The vorticity at which a superconducting ring nucleates in a non-uniform field

The linearized Ginzburg–Landau operator H = (−i∇ − A)² acts on the continuum ring 1/3 < r < 1, with ψ = 0 at r = 1/3 and ∂ψ/∂r = 0 at r = 1. The field is B = 4 − 4r², in the hole too, plus a line of 0.5 flux quanta at the centre, so A_φ = 0.5/r + 2r − r³. Which angular factor e^(imφ) has the lowest level E, and what is E?

Bounds are rounded outwards (lower ones down, upper ones up). Gaps come from the printed numbers.

The enclosed flux is Φ = 0.5 + 2r² − r⁴ quanta, and sector m has the potential (m − Φ)²/r². Since 115/162 ≤ Φ ≤ 1.5, any m < 0 or m > 2 has a higher potential everywhere than the nearer of those two, and can't be lowest. Put r = 1/3 + (2/3)x and call the radial function f(x). For f > 0 obeying the boundary conditions, a sector's lowest level lies within the range of Hf/f (Barta). When its numerator and denominator are expanded in x^j(1 − x)^(n − j), with n the larger degree, Hf/f is a weighted mean of the ratios of their coefficients. Numerical solutions suggest separating the sectors at 4.1.

m = 1: Hf = [−(6561 + 26244x + 26244x²)f″ − (13122 + 26244x)f′ + (2209 − 12032x + 7360x² + 30592x³ − 4160x⁴ − 20480x⁵ − 2048x⁶ + 4096x⁷ + 1024x⁸)f]/(2916 + 11664x + 11664x²), with f′(1) = 0.
  f = x(17 − 17x + 19x² − 31x³ + 38x⁴ − 29x⁵ + 12x⁶ − 2x⁷), f′ = 17 − 34x + 57x² − 124x³ + 190x⁴ − 174x⁵ + 84x⁶ − 16x⁷,
  Hf/f = (181895 + 243417x + 2287447x² − 3615669x³ − 3117046x⁴ + 13358715x⁵ − 12341124x⁶ + 4003774x⁷ − 389120x⁸ − 181312x⁹ + 297472x¹⁰ − 54144x¹¹ − 63488x¹² + 23552x¹³ + 4096x¹⁴ − 2048x¹⁵)/(49572 + 148716x + 55404x² − 67068x³ − 29160x⁴ − 2916x⁵ + 139968x⁶ − 204120x⁷ + 116640x⁸ − 23328x⁹).
The ratios are 181895/49572 ≈ 3.67, 2971842/892296 ≈ 3.33, 24794260/7342488 ≈ 3.38, 131034314/36741600 ≈ 3.57, 468806255/125285940 ≈ 3.74, 1184537999/308824812 ≈ 3.84, 2187591230/569203200 ≈ 3.84, 3035426953/799809228 ≈ 3.80, 3229331901/864894348 ≈ 3.73, 2663547624/720555264 ≈ 3.70, 1700474688/459089208 ≈ 3.70, 824797404/219790584 ≈ 3.75, 291868029/76559580 ≈ 3.81, 70158231/18321228 ≈ 3.83, 10064574/2694384 ≈ 3.74, 636417/183708 ≈ 3.46, all below 4.1.

m = 0: Hf = [−(6561 + 26244x + 26244x²)f″ − (13122 + 26244x)f′ + (13225 + 29440x + 38464x² + 9856x³ − 14528x⁴ − 20480x⁵ − 2048x⁶ + 4096x⁷ + 1024x⁸)f]/(2916 + 11664x + 11664x²).
  f = x(7 − 7x + 5x² − 2x³), f′ = 7 − 14x + 15x² − 8x³,
  Hf/f = (263161 + 21651x − 316855x² + 760302x³ − 37248x⁴ − 69312x⁵ + 36672x⁶ − 30336x⁷ + 9216x⁸ + 17408x⁹ − 3072x¹⁰ − 2048x¹¹)/(20412 + 61236x + 14580x² − 29160x³ + 34992x⁴ − 23328x⁵).
The ratios are 263161/20412 ≈ 12.89, 2916422/285768 ≈ 10.21, 14373510/1749600 ≈ 8.22, 42304467/6225660 ≈ 6.80, 84079638/14410872 ≈ 5.83, 120469680/22919760 ≈ 5.26, 128528208/25660800 ≈ 5.01, 102496914/20266200 ≈ 5.06, 59545449/11066220 ≈ 5.38, 23737698/3971592 ≈ 5.98, 5786802/839808 ≈ 6.89, 649539/78732 ≈ 8.25, all above 4.1.

m = 2: Hf = [−(6561 + 26244x + 26244x²)f″ − (13122 + 26244x)f′ + (43681 − 53504x − 23744x² + 51328x³ + 6208x⁴ − 20480x⁵ − 2048x⁶ + 4096x⁷ + 1024x⁸)f]/(2916 + 11664x + 11664x²).
  f = x(15 − 15x + 31x² − 76x³ + 132x⁴ − 163x⁵ + 133x⁶ − 63x⁷ + 13x⁸), f′ = 15 − 30x + 93x² − 304x³ + 660x⁴ − 978x⁵ + 931x⁶ − 504x⁷ + 117x⁸,
  Hf/f = (222189 − 1233x + 5081011x² − 17800986x³ + 26330862x⁴ + 7144295x⁵ − 70006407x⁶ + 79479255x⁷ − 32954375x⁸ + 4178944x⁹ + 71680x¹⁰ − 1651008x¹¹ + 566080x¹² + 240640x¹³ − 148480x¹⁴ − 11264x¹⁵ + 13312x¹⁶)/(43740 + 131220x + 90396x² − 34992x³ − 139968x⁴ + 177876x⁵ + 26244x⁶ − 533628x⁷ + 854388x⁸ − 583200x⁹ + 151632x¹⁰).
The ratios are 222189/43740 ≈ 5.080, 3553791/831060 ≈ 4.276, 31725196/7307496 ≈ 4.341, 177629543/39503052 ≈ 4.497, 661113010/146943072 ≈ 4.499, 1752964242/398844648 ≈ 4.395, 3517014558/817547256 ≈ 4.302, 5545291077/1291814244 ≈ 4.293, 6944701096/1591057080 ≈ 4.365, 6838133919/1533014100 ≈ 4.461, 5196796920/1151965800 ≈ 4.511, 2997704349/668256804 ≈ 4.486, 1298365686/293547888 ≈ 4.423, 417604248/94443408 ≈ 4.422, 95736654/20989368 ≈ 4.561, 13535343/2878092 ≈ 4.703, 754515/183708 ≈ 4.107, all above 4.1.

So the ground state has m = 1. Polynomials fitted to flatten Hf/f about the numerical energies, checked exactly, for it and for m = 2, which lies about 0.718 higher:
degree | E ≥ | E ≤ | m = 2 level ≥ | ≤ | E's gap/splitting | seconds
3 | 0 | 15 | 0 | 29 | 21 | 0.007
4 | 1.8 | 8.3 | −1 | 16 | 9.1 | 0.02
6 | 3.28 | 4.24 | 3.1 | 6.1 | 1.3 | 0.02
8 | 3.670 | 3.769 | 4.25 | 4.63 | 0.14 | 0.03
11 | 3.7162 | 3.7191 | 4.428 | 4.443 | 0.0040 | 0.04
15 | 3.717591 | 3.717614 | 4.43566 | 4.43581 | 3.2e-5 | 0.06
20 | 3.717602674 | 3.717602721 | 4.43573841 | 4.43573879 | 6.5e-8 | 0.1

The candidate sectors' lowest levels are about 6.364 (m = 0), 3.718 (m = 1) and 4.436 (m = 2).

The lowest sector as B is scaled, with the flux line fixed:
factor | m | lower | upper
0.3 | 1 | 3.6471 | 3.6472
0.55 | 1 | 3.5491 | 3.5492
0.85 | 1 | 3.6122 | 3.6123
1 | 1 | 3.7176 | 3.7177
1.1 | 1 | 3.8151 | 3.8152
So E is lower at factor 0.55 than at 0.3, although the field is stronger.